A two-dimensional donor in a disc with a magnetic field: hypervirial bounds

In effective atomic units, H = ½(−i∇ + A)² − 2/r acts in the 2D continuum region r < 0.25, with ψ = 0 at r = 0.25. The vector potential A_φ = 32r describes a uniform field B = 64. States go as e^(imφ). Use moments of the density to locate E, the lowest level with m = 0, and its force on the wall at r = R = 0.25, meaning −∂E/∂R at fixed potential. Levels are counted within that sector.

Bounds, including intermediate ones, are rounded outwards (lower ones down, upper ones up). Gaps come from the printed numbers.

Here ½(m/r + A_φ)² = 512r². With r = 0.25x and e = 0.125E, u = √r × (radial function) obeys −u″ + Qu = eu, where Q = −(1/4)/x² − 1/x + 4x². Let ∫u² dx = 1 and w = u′(1)². For g(0) = 0, the commutator with g∂ + ∂g gives ⟨Dg⟩ = g(1)w, where Dg = ½g‴ + 2(e − Q)g′ − Q′g. So
  g = x: w = 2e + ⟨1/x⟩ − 16⟨x²⟩
  g = x²: w = 4e⟨x⟩ + ½⟨1/x⟩ + 3 − 24⟨x³⟩
  g = x³: w = 6e⟨x²⟩ + 4 + 5⟨x⟩ − 32⟨x⁴⟩
  g = x⁴: w = 8e⟨x³⟩ + (27/2)⟨x⟩ + 7⟨x²⟩ − 40⟨x⁵⟩
  g = x⁵: w = 10e⟨x⁴⟩ + 32⟨x²⟩ + 9⟨x³⟩ − 48⟨x⁶⟩
  g = x⁶: w = 12e⟨x⁵⟩ + (125/2)⟨x³⟩ + 11⟨x⁴⟩ − 56⟨x⁷⟩
If Dg > 0 inside and g(1) ≤ 0, the two sides have opposite signs, so no level has that e. Dg is linear in e, so checking two energies excludes all between. The windows below are placed knowing the levels, from local-energy bounds.

The term 512r² is at least 0. Removing the wall at r = 0.25 lowers every level, to the Coulomb level n = 1/2, so E ≥ −2²/(2·0.5²) = −8.000. The search therefore starts at e = −1.

g = −71x + 151x² − 122x³ + 38x⁴ has g(1) = −4 and
  x·Dg = e(−142x + 604x² − 732x³ + 304x⁴) + 9/2 − 35x − 97x² + 1402x³ − 3624x⁴ + 3904x⁵ − 1520x⁶.
At e = −1 that is 9/2 + 107x − 701x² + 2134x³ − 3928x⁴ + 3904x⁵ − 1520x⁶, which stays above 0.49 on 0 < x < 1, coming closest near x = 1.
At e = 0 that is 9/2 − 35x − 97x² + 1402x³ − 3624x⁴ + 3904x⁵ − 1520x⁶, which stays above 0.11 on 0 < x < 1, coming closest near x = 0.18.
This excludes −1 ≤ e ≤ 0.

g = −6x + 12x² − 7x³ − x⁴ + 2x⁵ has g(1) = 0 and
  x·Dg = e(−12x + 48x² − 42x³ − 8x⁴ + 20x⁵) + 8x − (97/2)x² + 153x³ − 270x⁴ + 224x⁵ + 40x⁶ − 96x⁷.
At e = 0 that is 8x − (97/2)x² + 153x³ − 270x⁴ + 224x⁵ + 40x⁶ − 96x⁷, which stays above 1.5x on 0 < x < 1, coming closest near x = 0.39.
At e = 0.5 that is 2x − (49/2)x² + 132x³ − 274x⁴ + 234x⁵ + 40x⁶ − 96x⁷, which stays above 0.48x on 0 < x < 1, coming closest near x = 0.15.
This excludes 0 ≤ e ≤ 0.5.

g = −3x + 8x² + 18x³ − 69x⁴ + 66x⁵ − 20x⁶ has g(1) = 0 and
  x·Dg = e(−6x + 32x² + 108x³ − 552x⁴ + 660x⁵ − 240x⁶) + 1 + 96x − (1683/2)x² + 1677x³ − 848x⁴ − 796x⁵ + 2760x⁶ − 3168x⁷ + 1120x⁸.
At e = 9 that is 1 + 42x − (1107/2)x² + 2649x³ − 5816x⁴ + 5144x⁵ + 600x⁶ − 3168x⁷ + 1120x⁸, which stays above 0.51 on 0 < x < 1, coming closest near x = 0.30.
At e = 14 that is 1 + 12x − (787/2)x² + 3189x³ − 8576x⁴ + 8444x⁵ − 600x⁶ − 3168x⁷ + 1120x⁸, which stays above 0.67 on 0 < x < 1, coming closest near x = 0.10.
This excludes 9 ≤ e ≤ 14.

Local-energy bounds show that the lowest level is the only one between e = 0.5 and 9, with the next Δ ≈ 24.6 higher. For each degree of g, linear programs extend chains of excluded windows inwards from those two values until the steps become small, each aimed part of the way to the known level and checked exactly. On what is left, any g with g(1) = 1 puts w between the extremes of Dg.
degree | new windows | e ≥ | e ≤ | gap/Δ | w ≥ | w ≤ | seconds
4 | 0 | 0.5 | 9.0 | 0.35 | 0 | 18 | 0.05
6 | 14 | 1.7 | 4.1 | 0.098 | 5.7 | 8.6 | 0.2
8 | 34 | 2.37 | 3.02 | 0.026 | 6.48 | 7.25 | 0.5
10 | 11 | 2.41 | 2.91 | 0.020 | 6.55 | 7.12 | 0.3
12 | 2 | 2.43 | 2.90 | 0.019 | 6.56 | 7.11 | 0.2
14 | 2 | 2.44 | 2.89 | 0.018 | 6.57 | 7.10 | 0.2
16 | 2 | 2.45 | 2.88 | 0.017 | 6.59 | 7.09 | 0.3
The best of these give 19.6 ≤ E ≤ 23.1, and the force w/(2R³) = w/0.03125 lies between 210 and 227.

The eigenfunction has e ≈ 2.678, ⟨1/x⟩ ≈ 4.326, ⟨x⟩ ≈ 0.3739 and ⟨x²⟩ ≈ 0.1768 (uncertified), so the first relation reads w ≈ 5.356 + 4.326 − 2.829 ≈ 6.85.